The number of promoted electrons in thiazole from density matrices under an energy cap

Thiazole, C₃H₃NS, is the planar ring S–CH–N–CH–CH, numbered 1 to 5 in that order. The ring atoms lie on a circle in the yz plane, with z pointing from its centre to S1 and numbers increasing from +z towards +y, and outside bonds are radial. It has S1–C2 = 1.73, C2–N3 = 1.31, N3–C4 = 1.35, C4–C5 = 1.39, C5–S1 = 1.71 and C–H = 1.09 Å. Ĥ is the Coulomb Hamiltonian of 6 π electrons (38 more are frozen) in 5 orbitals: π₁² π₂² π₃² of Hartree–Fock (RHF) in cc-pVDZ, and the 2 virtual π combinations closest to the STO-3G space. Its rounded integrals define a finite-basis problem, not the continuum one. Energies are in mEh, with totals counted from E(RHF) = −567.303 Eh. The Fock levels are π₁ −560 (26% on N3), π₂ −385 (50% on S1), π₃ −340 (31% each on C4 and C5), π₄ 197 (36% on C2) and π₅ 332 (40% on C4). Percentages are uncertified weights of orbitals on atoms and, below, of vectors in excitations i → a of the RHF determinant (only the largest are listed).

ψ is the lowest of 50 ¹A′ states (in Cs), and A is the number of promoted electrons, the total occupation of the orbitals that RHF leaves empty. Operators are projected on these states. Enclose ⟨A⟩ in ψ by semidefinite programs over the 190 elements of the one- and two-electron density matrices, given the electron number N, the spin S and an upper bound U on the energy. Bounds are rounded outwards. Widths are taken from the printed bounds; other table entries, intermediate steps and diagnostics use unrounded values.

The one-electron matrix of A has the rounded eigenvalues 0 (×3), 1 (×2). Filling the unrounded ones from either end with 3 pairs gives A₋ = 0 ≤ A ≤ A₊ = 4. Every state has ⟨O†O⟩ ≥ 0 for O ~ aa (D), a†a† (Q) and a†a (G), and ⟨O†O + OO†⟩ ≥ 0 for aaa (T1) and a†aa (T2). For O ~ a†a that keep its spin and spatial symmetry, the eigenstate ψ also obeys 10 Brillouin equations ⟨[Ĥ, O]⟩ = 0 (B) and, being the lowest, stability, ⟨[O†, [Ĥ, O]]⟩ ≥ 0 (St). So ⟨A⟩ lies between the extremes of A over all density matrices that pass these tests and have ⟨Ĥ⟩ ≤ U; no gap is needed. With U = −49.85, from full CI, verified dual solutions give these intervals, whose widths are in units of 0.131, the distance from RHF's 0 to the uncertified true 0.131:
conditions | largest block | seconds | energy ≥ | ⟨A⟩ | width
D and occupations ≤ 2 | 15 | 0.19 | −1028 | [A₋, 3.62] | 28
DQ | 15 | 0.24 | −96 | [0.01, 0.89] | 6.7
DQG | 25 | 0.46 | −52.9 | [0.08, 0.22] | 1.1
DQG + B | 25 | 0.44 | −52.9 | [0.08, 0.22] | 1.1
DQG + T1 + T2 | 125 | 4.4 | −49.860 | [0.1272, 0.1344] | 0.055
DQG + T1 + T2 + B | 125 | 4.2 | −49.860 | [0.1272, 0.1344] | 0.055

B removes under 3% of the DQG width. It cannot raise the energy bound, since the relaxed set is closed under orbital rotations. T1 and T2 take the distance from that bound to U from 3.05 to 0.01, for which a square-root law predicts a width of 0.14×√(0.01/3.05) ≈ 0.0080; it is 0.0072. Keeping occupations between 0 and 2, DQG + B gives [0.07, 0.24] without D, [0.05, 0.34] without Q and [0.01, 0.89] without G.

On states of this N and S, with the squares O†O sorted by O's spin, the DQG certificates read, with rounded multipliers, A − 0.08 ⪰ 0.00853(U − Ĥ) + squares, whose mean in ψ includes 30% from triplet G, 26% from singlet G and 18% from singlet Q; and 0.22 − A ⪰ 0.0140(U − Ĥ) + squares, whose mean in ψ includes 33% from singlet G, 22% from singlet D and 22% from singlet Q. DQG's extreme one-electron density matrices (uncertified) differ most in:
element | of A | at the minimum | in ψ | at the maximum
π₄ | 1 | 0.046 | 0.077 | 0.132
π₃ | 0 | 1.961 | 1.933 | 1.888
π₅ | 1 | 0.035 | 0.053 | 0.084
π₂ | 0 | 1.978 | 1.967 | 1.944
The minimum has |⟨[Ĥ, O]⟩| = 3.1 for the rotation of π₂ into π₄, and a violated doublet T2 condition, led by a†(π₄) a(π₅) a(π₄). The maximum has |⟨[Ĥ, O]⟩| = 4.3 for the rotation of π₂ into π₄, and a violated doublet T2 condition, led by a†(π₃) a(π₂) a(π₄).

Looser caps give these intervals, beside the extremes over genuine states under the same cap:
cap U | all ¹A′ states (uncertified) | DQG | DQG + B | DQG + B + St
none | – | [A₋, A₊] | [A₋, 4.00] | [A₋, 2.59]
0 (RHF) | [0.00, 0.53] | [A₋, 0.57] | [A₋, 0.57] | [A₋, 0.57]
−48.4 (CISD) | [0.089, 0.180] | [0.07, 0.24] | [0.07, 0.24] | [0.07, 0.24]
−49.85 (full CI) | [0.1283, 0.1332] | [0.08, 0.22] | [0.08, 0.22] | [0.08, 0.22]

With no cap, B and St leave 65% of DQG's interval, and B alone 100%. Every other configuration has A ≥ 1, so the RHF determinant has a weight of at least 0.8656 in ψ.